A quantum dot of 21 unit cubes in three layers

Layer 1:
· · · · ·
· · A · ·
B C D · ·
E · · · ·

Layer 2:
· · · · ·
· F G · ·
H I J K L
M · · · ·

Layer 3:
· N O · ·
· P Q · ·
· R S T ·
· · · U ·

Layers are stacked along z, with x to the right and y up the page. Bound the lowest eigenvalue λ of the continuum −∇² in the union of A to U, with ψ = 0 on its surface. Where is the coarse lower bound's slack?

Bounds are rounded outwards (lower ones down, upper ones up). Gaps come from the printed bounds.

Enlarging the dot lowers λ, so the enclosing 5×4×3 box gives λ ≥ π²(1/25 + 1/16 + 1/9) ≥ 2.108. The ball of the same volume 21, with a radius just under 1.7115, lies lower too (Faber–Krahn), so λ ≥ π²/1.7115² ≥ 3.369. Along a wall-to-wall chord of length ℓ, the kinetic energy is at least π²/ℓ² per unit probability. Summed over the axis-parallel chords through a point, 1/ℓ² is 1/9 + 1/9 + 1/9 = 1/3 in R and S; 1/25 + 1/9 + 1/4 = 361/900 in I and J; 1/9 + 1/9 + 1/4 = 17/36 in D and Q; 1/25 + 1/4 + 1/4 = 27/50 in H; 1/9 + 1/4 + 1/4 = 11/18 in B, G, P and T; 1/4 + 1/4 + 1/4 = 3/4 in F; and no less in A, C, E, K, L, M, N, O and U. So λ ≥ π²/3 ≥ 3.289.

A plane section, which costs at least its own lowest level (certified separately), can replace two of the chords. Each cube then pays for its section and for the chord normal to it.

normal | sections and their lower bounds | a cheapest cube | λ ≥
x | ADGJOQS 3.47; CFINPR 4.48; BEHM 4.93; KTU 9.58; L 19.73 | J: 3.47 + π²/25 | 3.86
y | BCDHIJKLRST 2.29; AFGPQ 4.69; EM, NO 12.33; U 19.73 | R: 2.29 + π²/9 | 3.38
z | NOPQRSTU 3.47; FGHIJKLM 4.46; ABCDE 8.98 | Q: 3.47 + π²/9 | 4.56

The inscribed 2×2×2 box FGIJPQRS gives λ ≤ 3π²/4 ≤ 7.403. A better trial state mixes the normalized ground states of four boxes, each extended by zero: u₁ on FGIJPQRS (2×2×2, level 7.403), u₂ on ADGJQS (1×2×3, level 13.44), u₃ on BCDHIJ (3×1×2, level 13.44) and u₄ on IJKRST (3×1×2, level 13.44). Where they overlap, (∫uᵢuⱼ, ∫∇uᵢ·∇uⱼ) is (0.486, 2.94) for u₁u₂ and u₁u₄; (0.154, 0.170) for u₁u₃; (0.174, 0.812) for u₂u₃; (0.348, 1.63) for u₂u₄; (0.193, 1.46) for u₃u₄. These are rounded to the safe side, and ψ = 10u₁ + u₂ + 2u₃ + u₄ has ∫ψ² ≥ 133.764 and ∫|∇ψ|² ≤ 957.688, so λ ≤ 7.160.

Hersch's method gives each shared face its own number p, and adds p∫ψ² over that face to the energy on one side and −p∫ψ² on the other, which changes nothing in total. Each cube then separates into intervals with these Robin coefficients at their ends (∞ at walls), and λ is at least the lowest cube's level. The table gives each interval's two coefficients and its ground state, with rounded constants and coordinates measured within the cube, and adds up the exact levels, each rounded down.

cube | x ends: ground state | y | z | level ≥
A | (∞, ∞): sin(πx) | (−1, ∞): (1−y) | (∞, −2): sinh(1.92z) | 9.86 − 3.67 = 6.19
B | (∞, −0.4): sin(1.26x) | (2.1, ∞): sin(2.31(1−y)) | (∞, −1.3): sinh(0.978z) | 1.59 + 5.33 − 0.96 = 5.96
C | (0.4, −0.9): cosh(1.01x + 0.42) | (∞, ∞): sin(πy) | (∞, −1.8): sinh(1.68z) | −1.02 + 9.86 − 2.82 = 6.02
D | (0.9, ∞): sin(1.99(1−x)) | (∞, 1): sin(2.03y) | (∞, −1.6): sinh(1.43z) | 3.97 + 4.11 − 2.04 = 6.04
E | (∞, ∞): sin(πx) | (∞, −2.1): sinh(2.03y) | (∞, −0.8): sin(0.759z) | 9.86 − 4.12 + 0.57 = 6.31
F | (∞, −0.4): sin(1.26x) | (−0.4, ∞): sin(1.26(1−y)) | (∞, 0.2): sin(1.69z) | 1.59 + 1.59 + 2.85 = 6.03
G | (0.4, ∞): sin(1.79(1−x)) | (−0.4, ∞): sin(1.26(1−y)) | (2, 0): cos(1.08(1−z)) | 3.20 + 1.59 + 1.15 = 5.94
H | (∞, −2.1): sinh(2.03x) | (2.8, ∞): sin(2.43(1−y)) | (1.3, ∞): sin(2.12(1−z)) | −4.12 + 5.89 + 4.49 = 6.26
I | (2.1, −0.1): sin(1.02x + 0.45) | (∞, 0.4): sin(1.79y) | (1.8, 0.5): cos(1.31z − 0.94) | 1.04 + 3.20 + 1.71 = 5.95
J | (0.1, 2.5): sin(1.20(1−x) + 0.45) | (∞, 0.4): sin(1.79y) | (1.6, 0.2): cos(1.13z − 0.96) | 1.45 + 3.20 + 1.27 = 5.92
K | (−2.5, 3.7): sinh(2.49(1−x) + 0.82) | (∞, ∞): sin(πy) | (∞, 0.1): sin(1.63z) | −6.22 + 9.86 + 2.66 = 6.30
L | (−3.7, ∞): sinh(3.70(1−x)) | (∞, ∞): sin(πy) | (∞, ∞): sin(πz) | −13.66 + 9.86 + 9.86 = 6.06
M | (∞, ∞): sin(πx) | (∞, −2.8): sinh(2.78y) | (0.8, ∞): sin(1.96(1−z)) | 9.86 − 7.72 + 3.83 = 5.97
N | (∞, 0.1): sin(1.63x) | (−2.6, ∞): sinh(2.57(1−y)) | (∞, ∞): sin(πz) | 2.66 − 6.61 + 9.86 = 5.91
O | (−0.1, ∞): sin(1.50(1−x)) | (−2.5, ∞): sinh(2.46(1−y)) | (∞, ∞): sin(πz) | 2.26 − 6.08 + 9.86 = 6.04
P | (∞, 0): sin(πx/2) | (0.1, 2.6): sin(1.22(1−y) + 0.44) | (−0.2, ∞): sin(1.43(1−z)) | 2.46 + 1.47 + 2.05 = 5.98
Q | (0, ∞): cos(πx/2) | (−0.2, 2.5): sin(0.994(1−y) + 0.38) | (0, ∞): cos(πz/2) | 2.46 + 0.98 + 2.46 = 5.90
R | (∞, 0): sin(πx/2) | (∞, −0.1): sin(1.50y) | (−0.5, ∞): sin(1.17(1−z)) | 2.46 + 2.26 + 1.35 = 6.07
S | (0, 1.7): cos(1.03x) | (∞, 0.2): sin(1.69y) | (−0.2, ∞): sin(1.43(1−z)) | 1.05 + 2.85 + 2.05 = 5.95
T | (−1.7, ∞): sinh(1.55(1−x)) | (3.7, ∞): sin(2.54(1−y)) | (−0.1, ∞): sin(1.50(1−z)) | −2.42 + 6.45 + 2.26 = 6.29
U | (∞, ∞): sin(πx) | (∞, −3.7): sinh(3.70y) | (∞, ∞): sin(πz) | 9.86 − 13.66 + 9.86 = 6.06

Hence λ ≥ 5.90, set by Q, which beats the planes' 4.56. Subdividing tightens this. Each row below uses the optimal p on its grid for the lower bound, and Rayleigh–Ritz with piecewise triquadratic functions for the upper one. Graded parts grow as 1:3:5 from both ends.

parts per side | numbers p | functions | lower | upper | gap/upper | time
1 | 31 | 65 | 5.99 | 6.63 | 9.7% | 10 ms
2 equal | 376 | 883 | 6.18 | 6.51 | 5.1% | 60 ms
4 equal | 3520 | 8807 | 6.31 | 6.48 | 2.6% | 0.8 s
4 graded | 3520 | 8807 | 6.35 | 6.47 | 1.9% | 0.8 s
6 graded | 12456 | 31835 | 6.403 | 6.458 | 0.85% | 8.0 s

With undivided cubes, the best p makes all 21 levels equal, and their Lagrange multipliers act as probabilities. On the best trial state the 21 inequalities have a total slack of 6.458 − 5.99 ≈ 0.47. The shares, uncertified, are:

cube | multiplier | trial probability | slack
J | 17.5% | 17.8% | 16.0%
I | 15.0% | 14.0% | 26.1%
G | 13.4% | 13.4% | 10.8%
S | 9.4% | 10.9% | 9.3%
Q | 9.9% | 10.7% | 7.2%
F | 10.4% | 10.4% | 5.3%
P | 9.4% | 9.7% | 7.3%
R | 6.5% | 8.4% | 1.0%
D | 2.0% | 1.4% | 3.3%
C | 1.5% | 0.8% | 2.3%
A | 0.9% | 0.6% | 1.9%
K | 0.9% | 0.5% | 1.8%
T | 0.8% | 0.4% | 2.8%
H | 0.9% | 0.3% | 2.8%
O | 0.4% | 0.3% | 0.8%
N | 0.5% | 0.3% | 0.8%
the other five together | 0.6% | 0.1% | 0.5%